Lowest level of a polyomino of 13 squares with hard, attractive and free walls

· · A · ·
B C D E F
G H I J ·
K L M · ·

In the union of these 13 unit squares, a particle has the energy ∫|∇ψ|² + ∮αψ², so that ∂ψ/∂n + αψ = 0 on the boundary. Here α = 0 (free, or Neumann) along the top of BC and the right of J; α = −1.5 along the right of A, the top of A and the bottom of J; and α = ∞ (hard, ψ = 0) on every other wall. Bound the lowest eigenvalue λ, in the continuum, and decide its sign. How does λ respond to a change of one wall?

Bounds are rounded outwards (lower ones down, upper ones up). Gaps come from the printed numbers.

Along a straight run of squares, the energy per unit probability is at least the lowest level of an interval with the same length and end coefficients.

direction | runs | length | α at the ends | level ≥
along x | A | 1 | −1.5, ∞ | −1.66
along x | BCDEF | 5 | ∞, ∞ | 0.39
along x | GHIJ | 4 | 0, ∞ | 0.15
along x | KLM | 3 | ∞, ∞ | 1.09
along y | ADIM | 4 | −1.5, ∞ | −2.25
along y | BGK, CHL | 3 | 0, ∞ | 0.27
along y | EJ | 2 | −1.5, ∞ | −2.23
along y | F | 1 | ∞, ∞ | 9.86

No square's two runs are cheaper than A's, so slicing gives λ ≥ −3.91.

From above, try a piecewise bilinear ψ with these corner values:

· · 0 6 · ·
0 0 0 0 0 0
0 0 0 0 0 0
0 0 0 0 0 ·
0 0 0 0 · ·

Summed over A to M, ∫|∇ψ|² = (144 + 0 + 0 + 0 + 0 + 0 + 0 + 0 + 0 + 0 + 0 + 0 + 0)/6 = 24 and ∫ψ² = (144 + 0 + 0 + 0 + 0 + 0 + 0 + 0 + 0 + 0 + 0 + 0 + 0)/36 = 4. The integral of ψ² is 24 where α = −1.5. So λ ≤ −3.

Hersch's method gives each shared edge its own number p, and adds p∫ψ² over that edge to the energy on one side and −p∫ψ² on the other, which changes nothing in total. Each square then separates into intervals with these Robin coefficients at their ends (α at walls), and λ is at least the lowest square's level. The table gives each interval's two coefficients and its ground state, with rounded constants and coordinates measured within the square, and adds up the exact levels, each rounded down.

square | x ends: ground state | y ends: ground state | level ≥
A | (∞, −1.5): sinh(1.29x) | (2.6, −1.5): sinh(1.45y + 0.63) | −1.66 − 2.12 = −3.78
B | (∞, −2.1): sinh(2.03x) | (0.5, 0): cos(0.653(1−y)) | −4.12 + 0.42 = −3.70
C | (2.1, −2.2): cosh(2.20x + 1.9) | (2.3, 0): cos(1.12(1−y)) | −4.85 + 1.25 = −3.60
D | (2.2, 2.9): sin(1.87(1−x) + 0.57) | (1.6, −2.6): cosh(2.61y + 0.71) | 3.48 − 6.80 = −3.32
E | (−2.9, 3.6): sinh(2.90(1−x) + 1.1) | (1.7, ∞): sin(2.22(1−y)) | −8.40 + 4.94 = −3.46
F | (−3.6, ∞): sinh(3.59(1−x)) | (∞, ∞): sin(πy) | −12.93 + 9.86 = −3.07
G | (∞, −2.1): sinh(2.03x) | (2.4, −0.5): sin(0.651y + 0.26) | −4.12 + 0.42 = −3.70
H | (2.1, 0.3): sin(1.26x + 0.54) | (1.7, −2.3): cosh(2.31y + 0.94) | 1.59 − 5.33 = −3.74
I | (−0.3, −0.8): cosh(1.14x − 0.27) | (2.8, −1.6): sinh(1.56y + 0.63) | −1.30 − 2.44 = −3.74
J | (0.8, 0): cos(0.791(1−x)) | (−1.5, −1.7): cosh(2.07y − 0.92) | 0.62 − 4.30 = −3.68
K | (∞, −0.3): sin(1.35x) | (∞, −2.4): sinh(2.36y) | 1.82 − 5.56 = −3.74
L | (0.3, −0.9): cosh(1.03x + 0.30) | (∞, −1.7): sinh(1.55y) | −1.08 − 2.42 = −3.50
M | (0.9, ∞): sin(1.99(1−x)) | (∞, −2.8): sinh(2.78y) | 3.97 − 7.72 = −3.75

Hence λ ≥ −3.78, set by A. Subdividing tightens this. Each row below uses the optimal p on its grid for the lower bound, and Rayleigh–Ritz with piecewise biquadratic functions for the upper one. The best trial state's kinetic energy is 6.88. Graded parts grow as 1:3:5:… from both ends.

parts per side | numbers p | functions | lower | upper | gap/kinetic energy | time
1 | 17 | 44 | −3.77 | −3.45 | 4.7% | 7 ms
2 equal | 86 | 194 | −3.72 | −3.53 | 2.8% | 20 ms
4 graded | 380 | 806 | −3.666 | −3.578 | 1.3% | 40 ms
8 graded | 1592 | 3278 | −3.635 | −3.596 | 0.57% | 0.1 s
16 graded | 6512 | 13214 | −3.620 | −3.603 | 0.25% | 0.6 s

The attraction pulls λ below zero, which the bilinear trial state is the first to prove.

With a single wall changed, the same two methods give these enclosures of λ, for seven of the twelve walls.

wall | α | lower | upper
top of BC | 0 → ∞ | −3.623 | −3.599
right of J | 0 → ∞ | −3.625 | −3.600
bottom of J | −1.5 → 0 | −3.625 | −3.600
right of A | −1.5 → 0 | −0.593 | −0.513
top of A | −1.5 → 0 | −0.598 | −0.517
left of BGK | ∞ → 0 | −3.625 | −3.600
right of M | ∞ → 0 | −3.625 | −3.600